A self-gravitating Bose mixture of 2 + 2 particles with masses 1 and 5

In the 3D continuum (ħ = 1), 2 bosons A of mass 1 and 2 bosons B of mass 5 attract through −g/r, with g = 1 for AA, 25 for BB and 5 for AB. Bound the lowest energy E at zero total momentum.

Final and intermediate bounds are rounded outwards (lower ones down, upper ones up). Gaps come from the printed bounds.

1. Sharing the kinetic energy. Give like pairs k = (pᵢ − pⱼ)/2, and unlike ones, with i in A, k = xpᵢ − ypⱼ, where x + y = 1. Each k is conjugate to its pair's separation, so if the kinetic energy is Σ ak², H is a sum of hydrogen atoms, each at least −g²/(4a). Let S and S′ be each species' sum of p², and ±Q its total momentum. Then Σ k² is (2S − Q²)/4 over AA, (2S′ − Q²)/4 over BB, and 2x²S + 2y²S′ + 2xyQ² over AB. Matching the kinetic energy fixes the three a. The best x below comes from a scan.
x = 5/6: (1/6)(2S − Q²)/4 + (1/6)(2S′ − Q²)/4 + 0.3(25S/18 + S′/18 + 5Q²/18) = S/2 + S′/10,
so E ≥ −(1²/(1/6) + 25²/(1/6) + 4·5²/0.3)/4 = −3067/3 ≥ −1023.
x = 0.9: 0.028(2S − Q²)/4 + 0.188(2S′ − Q²)/4 + 0.3(1.62S + S′/50 + 0.18Q²) = S/2 + S′/10,
so E ≥ −(1²/0.028 + 25²/0.188 + 4·5²/0.3)/4 ≥ −924.

2. Local energy. For ψ > 0, E is at least the least Hψ/ψ (Barta). Take a product of e^(−cr) over pairs, with c = μg and μ the reduced mass. Every 1/r cancels, each pair leaves −c²/(2μ), and each angle leaves −w cos θ, with w the product of the corner's two c over its mass. Maximize each triangle's three angles together. With unit vectors eᵢ along the opposite sides, taken round the triangle, Σ wᵢ cos θᵢ = w₁w₂w₃(Σ 1/wᵢ² − |Σ eᵢ/wᵢ|²)/2. Drop the square, unless one 1/w outweighs the other two: then the maximum is on a line, the two larger w less the smallest. Here c = 1/2 for AA, 125/2 for BB and 25/6 for AB, and the pairs leave −1/4 − 3125/4 − 4·(125/12) = −4939/6.
Two triangles AAB: w = 25/12, 25/12, 125/36 give at most ((125/36)·(25/12)/(25/12) + (125/36)·(25/12)/(25/12) + (25/12)·(25/12)/(125/36))/2 ≤ 4.098
Two triangles ABB: w = 625/36, 625/12, 625/12 give at most 625/12 + 625/12 − 625/36 ≤ 86.81
So E ≥ −4939/6 − 2·4.098 − 2·86.81 ≥ −1005.

3. Product states. Any state bounds E from above, by −V²/(4T) after the best dilation, where V is its attraction and T its kinetic energy less the centre of mass's. N particles of mass m add N(1/m − 1/12)⟨p²⟩/2 to T. Clouds from e^(−ar) and e^(−br) have ⟨1/r₁₂⟩ = ab(a² + 3ab + b²)/(a + b)³, which is 5a/8 at a = b. For e^(−ar²/2) and e^(−br²/2) it's 2√(ab/(π(a + b))). T is 11/12 of an A's ⟨p²⟩ plus 7/60 of a B's.
With A in e^(−2r) and B in e^(−13r), T = (11/12)·4 + (7/60)·169 = 1403/60 and V = 5·2/8 + 25·5·13/8 + 20·2·13·(2² + 3·2·13 + 13²)/15³ ≥ 243.04. So E ≤ −243.04²/(4·(1403/60)) ≤ −631.
With A in e^(−r²/2) and B in e^(−20r²), T = 1.5·(11/12 + (7/60)·40) = 67/8 and V = (2/√π)(√(1/2) + 25·√20 + 20·√(40/41)) ≥ 149.24. So E ≤ −149.24²/(4·(67/8)) ≤ −664.

Result: −924 ≤ E ≤ −664. Relative to the trial state's total binding, 664, the gaps are 54.1% (shared kinetic energy at x = 5/6), 39.2% (shared kinetic energy at x = 0.9) and 51.4% (local energy).

Second case. 2 bosons A of mass 1 and 2 bosons B of mass 5 attract through −g/r, with g = 1 for AA, 1 for BB and 1 for AB.

1. Sharing the kinetic energy.
x = 5/6: (1/6)(2S − Q²)/4 + (1/6)(2S′ − Q²)/4 + 0.3(25S/18 + S′/18 + 5Q²/18) = S/2 + S′/10,
so E ≥ −(1²/(1/6) + 1²/(1/6) + 4·1²/0.3)/4 = −19/3 ≥ −6.334.
x = 0.78: 0.26992(2S − Q²)/4 + 0.14192(2S′ − Q²)/4 + 0.3(1.2168S + 0.0968S′ + 0.3432Q²) = S/2 + S′/10,
so E ≥ −(1²/0.26992 + 1²/0.14192 + 4·1²/0.3)/4 ≥ −6.022.

2. Local energy. Here c = 1/2 for AA, 5/2 for BB and 5/6 for AB, and the pairs leave −1/4 − 5/4 − 4·(5/12) = −19/6.
Two triangles AAB: w = 5/12, 5/12, 5/36 give at most 5/12 + 5/12 − 5/36 ≤ 0.6945
Two triangles ABB: w = 25/36, 5/12, 5/12 give at most ((25/36)·(5/12)/(5/12) + (25/36)·(5/12)/(5/12) + (5/12)·(5/12)/(25/36))/2 ≤ 0.8195
So E ≥ −19/6 − 2·0.6945 − 2·0.8195 = −2323/375 ≥ −6.195.

3. Product states. T is 11/12 of an A's ⟨p²⟩ plus 7/60 of a B's.
With A in e^(−3r) and B in e^(−7r), T = (11/12)·9 + (7/60)·49 = 419/30 and V = 5·3/8 + 5·7/8 + 4·3·7·(3² + 3·3·7 + 7²)/10³ = 16.414. So E ≤ −16.414²/(4·(419/30)) ≤ −4.822.
With A in e^(−r²) and B in e^(−9r²/2), T = 1.5·((11/12)·2 + (7/60)·9) = 4.325 and V = (2/√π)(√1 + √(9/2) + 4·√(18/11)) ≥ 9.2957. So E ≤ −9.2957²/(4·4.325) ≤ −4.994.

Result: −6.022 ≤ E ≤ −4.994. Relative to the trial state's total binding, 4.994, the gaps are 26.8% (shared kinetic energy at x = 5/6), 20.6% (shared kinetic energy at x = 0.78) and 24.0% (local energy). Alone, each species' energy is at least −N²(N − 1)mg²/16 (Hall–Post), or −1/4 − 5/4 in all, so mixing gains at least 3.494.

Third case. 2 bosons A of mass 1 and 2 bosons B of mass 5 attract through −g/r, with g = 2 for AA, 1 for BB and 1 for AB.

1. Sharing the kinetic energy.
x = 5/6: (1/6)(2S − Q²)/4 + (1/6)(2S′ − Q²)/4 + 0.3(25S/18 + S′/18 + 5Q²/18) = S/2 + S′/10,
so E ≥ −(2²/(1/6) + 1²/(1/6) + 4·1²/0.3)/4 = −65/6 ≥ −10.84.
x = 0.73: 0.36052(2S − Q²)/4 + 0.11252(2S′ − Q²)/4 + 0.3(1.0658S + 0.1458S′ + 0.3942Q²) = S/2 + S′/10,
so E ≥ −(2²/0.36052 + 1²/0.11252 + 4·1²/0.3)/4 ≥ −8.33.

2. Local energy. Here c = 1 for AA, 5/2 for BB and 5/6 for AB, and the pairs leave −1 − 5/4 − 4·(5/12) = −47/12.
Two triangles AAB: w = 5/6, 5/6, 5/36 give at most 5/6 + 5/6 − 5/36 ≤ 1.528
Two triangles ABB: w = 25/36, 5/12, 5/12 give at most ((25/36)·(5/12)/(5/12) + (25/36)·(5/12)/(5/12) + (5/12)·(5/12)/(25/36))/2 ≤ 0.8195
So E ≥ −47/12 − 2·1.528 − 2·0.8195 = −5167/600 ≥ −8.62.

3. Product states. T is 11/12 of an A's ⟨p²⟩ plus 7/60 of a B's.
With A in e^(−6r) and B in e^(−13r), T = (11/12)·36 + (7/60)·169 = 3163/60 and V = 2·5·6/8 + 5·13/8 + 4·6·13·(6² + 3·6·13 + 13²)/19³ ≥ 35.594. So E ≤ −35.594²/(4·(3163/60)) ≤ −6.00.
With A in e^(−r²/2) and B in e^(−2r²), T = 1.5·(11/12 + (7/60)·4) = 2.075 and V = (2/√π)(2·√(1/2) + √2 + 4·√0.8) ≥ 7.2285. So E ≤ −7.2285²/(4·2.075) ≤ −6.29.

Result: −8.33 ≤ E ≤ −6.29. Relative to the trial state's total binding, 6.29, the gaps are 72.3% (shared kinetic energy at x = 5/6), 32.4% (shared kinetic energy at x = 0.73) and 37.0% (local energy). Alone, each species' energy is at least −N²(N − 1)mg²/16 (Hall–Post), or −1 − 5/4 in all, so mixing gains at least 4.04.